Three different atoms in a one-dimensional trap

Atoms A, B and C of masses 6, 2 and 3 move on a continuous line, each in a harmonic trap with ħ = ω = 1. Pairs repel by gδ(x − x′), with g(AB) = 0, g(AC) = 1 and g(BC) = 2. E is the lowest level of odd parity of the internal motion, without the centre of mass's ½.

Bounds are rounded outwards (lower ones down, upper ones up). Gaps come from the printed numbers.

In mass-scaled coordinates this is a plane oscillator, where a pair of reduced mass μ makes a δ line of strength γ = g√μ: 1√2 = 1.4142 for AC and 2√(6/5) = 2.1909 for BC. Each ordering fills a wedge of angle φ, with cos²φ = (3/2) × 2/6² = 1/12 (73.22°) for BAC, cos²φ = (3/2) × (6/5)/2² = 9/20 (47.87°) for ABC and cos²φ = 2 × (6/5)/3² = 4/15 (58.91°) for ACB. Free levels are 2, 2, 4, 4, 4, 4, 6, 6, …, and hard cores on all three pairs give 1 + 180°/73.22° in BAC, so 2 ≤ E ≤ 3.459.

In the free states with (1, 0) and (0, 1) quanta along and across AB, √π V = 1.4142 × [[1/12, 0.2764], [0.2764, 11/12]] + 2.1909 × [[9/20, −0.4975], [−0.4975, 11/20]] ≈ [[1.104, −0.699], [−0.699, 2.501]], with eigenvalues 0.814 and 2.791, so first order estimates 2 + 0.814/√π = 2.459.

Weinstein weakens each line by letting it act on only n Hermite modes. With G their free resolvent, each negative eigenvalue of 1/γ + G(ε) is a level lifted above ε. Take ε = 2.24 and the mode x exp(−x²/2), which leaves 0.74 for the motion across. On one line G = Γ(−0.12)/2Γ(0.38) = −1.93397. Between lines whose directions differ by θ, √π G = Σⱼ C(2j, j) 4⁻ʲ cos²ʲ⁻¹θ (cos²θ − 2j sin²θ)/(2j + 2 − ε):
AC and BC, θ = 180° − 58.91°: −√(4/15) × [−1/0.24 − (3/5)/1.76 − (4/15)/3.76 − (62/675)/5.76 − (98/3375)/7.76 + …], so the whole series gives G = 1.34001.
On AC and BC, 1/γ + G = [[0.70711 − 1.93397, 1.34001], [1.34001, 0.45644 − 1.93397]], with eigenvalues −2.70 and −0.0063. Of two free levels under 2.24, none can stay, so E ≥ 2.24. At 2.29, [[−0.815, 1.134], [1.134, −1.066]] lifts one of two, too few.

Rayleigh–Ritz with polynomials in each wedge's polar coordinates gives upper bounds. Gaps are relative to the shift from 2, about 0.244.
n | trial functions | lower | upper | gap | time
1 | 6 | 2.241 | 2.273 | 13% | 40 ms
2 | 18 | 2.2431 | 2.2450 | 0.78% | 40 ms
4 | 60 | 2.24351 | 2.24363 | 0.049% | 50 ms
8 | 126 | 2.243588 | 2.243608 | 0.0082% | 70 ms
16 | 270 | 2.2436030 | 2.2436069 | 0.0016% | 0.13 s
32 | 432 | 2.24360607 | 2.24360679 | 0.00030% | 0.29 s
So 2.24360607 ≤ E ≤ 2.24360679. Eight modes give 2.000 without AC (whose trial ⟨V⟩ is 0.081) and 2.000 without BC (whose trial ⟨V⟩ is 0.044).

The same methods enclose the other low levels of this symmetry.
level | free | bounds (lower at n = 8) | all cores hard
second | 2 | [2.959985, 2.960021] | 1 + 180°/58.91° ≈ 4.056 in ACB
third | 4 | [4.000914, 4.000915] | 1 + 180°/47.87° ≈ 4.760 in ABC
fourth | 4 | [4.211842, 4.211892] | 3 + 180°/73.22° ≈ 5.458 in BAC
fifth | 4 | [4.827306, 4.827310] | 1 + 360°/73.22° ≈ 5.917 in BAC
sixth | 4 | [4.86507, 4.86520] | 3 + 180°/58.91° ≈ 6.056 in ACB

Scaling all couplings:
g(AC), g(BC) | lower at n = 16 | upper
0.1, 0.2 | 2.0423820 | 2.0423821
0.5, 1 | 2.1603129 | 2.1603137
2, 4 | 2.326637 | 2.326652
10, 20 | 2.443817 | 2.443914